Local energies of the spin-1 XXZ trimerized chain

Each cell n ∈ ℤ has spins aₙ, bₙ and cₙ of length 1 (ħ = 1), and

H = Σₙ [−(aˣₙbˣₙ + aʸₙbʸₙ) − (bˣₙcˣₙ + bʸₙcʸₙ) − 2 (aᶻₙbᶻₙ + bᶻₙcᶻₙ) + 0.75 (cˣₙaˣₙ₊₁ + cʸₙaʸₙ₊₁) + 1.5 cᶻₙaᶻₙ₊₁].

Bound the ground-state energy per cell, e, by Barta's inequality with Jastrow functions.

Bounds are rounded outwards (lower ones down, upper ones and ⟨H⟩ up), but a fraction's decimal after ≈ is rounded to the nearest. Gaps come from the printed bounds.

Turning a₁, b₁, c₁, a₃, b₃, c₃, … by π about z leaves no positive off-diagonal element. The ground state is then nonnegative, so for any ψ > 0, e is an average of the local energy Hψ/ψ per cell over configurations, and at least its minimum. For spins of length s and z component m, put ψ = φ Π √binomial(2s, s + m). A step from m to m ± 1 then contributes s ∓ m in place of a square root. A pattern lists the sites in the order a₁, b₁, c₁, a₂, … and repeats. In patterns, +, 0 and − are m = 1, 0 and −1.

For φ = 1 the local energy is −2.5 on +++, −3.75 on ++0, −5 on ++−, −0.5 on +0+ and −7 on +++−−−, and a search of all patterns finds nothing lower than −7.

For φ = Πₙ u^((aᶻₙ)² + (cᶻₙ)²), lowering aᶻₙ and raising bᶻₙ multiplies φ by u^(−2aᶻₙ + 1); lowering bᶻₙ and raising cᶻₙ, by u^(2cᶻₙ + 1); lowering cᶻₙ and raising aᶻₙ₊₁, by u^(−2cᶻₙ + 2aᶻₙ₊₁ + 2) (with the values before the move).

pattern | local energy | at u = 5/3
+++ | −2.5 | −2.5000
++0 | −2.75 − u | −4.4167
++− | −1.5 − 1.5u⁻² − 2u⁻¹ | −3.2400
+0+ | 1.5 − 2u⁻¹ | 0.3000
0+0 | −2u − 0.75u² | −5.4167
+++−−− | −5.5 − 1.5u⁻² | −6.0400

Each piece of the local energy depends on at most two consecutive spins, so a configuration is a path through overlapping words, and the lowest is a cycle. The table shows a few, including the lowest from a search of them all, the pattern +++−−−, so e ≥ −6.04.

For φ = Πₙ u^((aᶻₙ)² + (cᶻₙ)²) v^(aᶻₙbᶻₙ + bᶻₙcᶻₙ) w^((bᶻₙ)²) t^(cᶻₙaᶻₙ₊₁), lowering aᶻₙ and raising bᶻₙ multiplies φ by u^(−2aᶻₙ + 1) v^(aᶻₙ − bᶻₙ + cᶻₙ − 1) w^(2bᶻₙ + 1) t^(−cᶻₙ₋₁); lowering bᶻₙ and raising cᶻₙ, by u^(2cᶻₙ + 1) v^(−aᶻₙ + bᶻₙ − cᶻₙ − 1) w^(−2bᶻₙ + 1) t^(aᶻₙ₊₁); lowering cᶻₙ and raising aᶻₙ₊₁, by u^(−2cᶻₙ + 2aᶻₙ₊₁ + 2) v^(−bᶻₙ + bᶻₙ₊₁) t^(cᶻₙ − aᶻₙ₊₁ − 1).

pattern | local energy | at u = 10/7, v = 9/5, w = 2, t = 5/7
+++ | −2.5 | −2.5000
++0 | −2.75 − uv⁻¹w⁻¹t | −3.0334
++− | −1.5 − 1.5u⁻²t − 2u⁻¹w⁻¹t | −2.5250
+0+ | 1.5 − 2u⁻¹vwt⁻¹ | −5.5560
000 | −2uv⁻¹w − 0.75u²t⁻¹ | −5.3175
+++−−− | −5.5 − 1.5u⁻²v⁻²t | −5.6620
+0+−0− | −1.5 − 1.5u⁻²t − 2u⁻¹vwt | −5.6250

With words of four spins, the search finds no cycle below the pattern +++−−−, so e ≥ −1223/216 ≈ −5.6620.

A matrix-product state of bond dimension 16 gives e ≤ −5.60717. Each row below optimizes one factor for every product of z components of its type and of even degree. Distances count places in the order above. The factors printed above were simplified, so a row of the same type can do better. A gap is the distance to −5.60717 as a fraction of |e| ≈ 5.60717.

products | factors | e ≥ | gap | some lowest patterns | ⟨H⟩ in ψ | time
one site | 3 | −5.970 | 6.5% | 000, 0−0, +++−−− | −2.249 | 0.01 s
pairs, distance ≤ 1 | 6 | −5.646 | 0.69% | +0+, 000, −0− | −4.058 | 0.02 s
pairs, distance ≤ 2 | 9 | −5.621 | 0.25% | +0+, −0−, +++−−− | −4.282 | 0.05 s
pairs, distance ≤ 3 | 12 | −5.6162 | 0.16% | +++−−−, +0+−−−, +−+−−+ | −4.701 | 0.2 s
degree ≤ 4, distance ≤ 1 | 9 | −5.632 | 0.44% | +0+, 000, −0− | −4.251 | 0.04 s
degree ≤ 4, distance ≤ 2 | 24 | −5.60961 | 0.044% | 00−, −00, +++−−− | −5.179 | 0.4 s

So local energies and that state give −5.60961 ≤ e ≤ −5.60717. The lower bound comes from the optimized factors of the row “degree ≤ 4, distance ≤ 2”, by a separate certificate that is not printed. For comparison, locally translation-invariant density matrices on six spins give e ≥ −5.60752 (1 s), a gap of 0.00035, which is 7.0 times narrower than the 0.00244 of local energies. Altogether, with those density matrices, −5.60752 ≤ e ≤ −5.60717.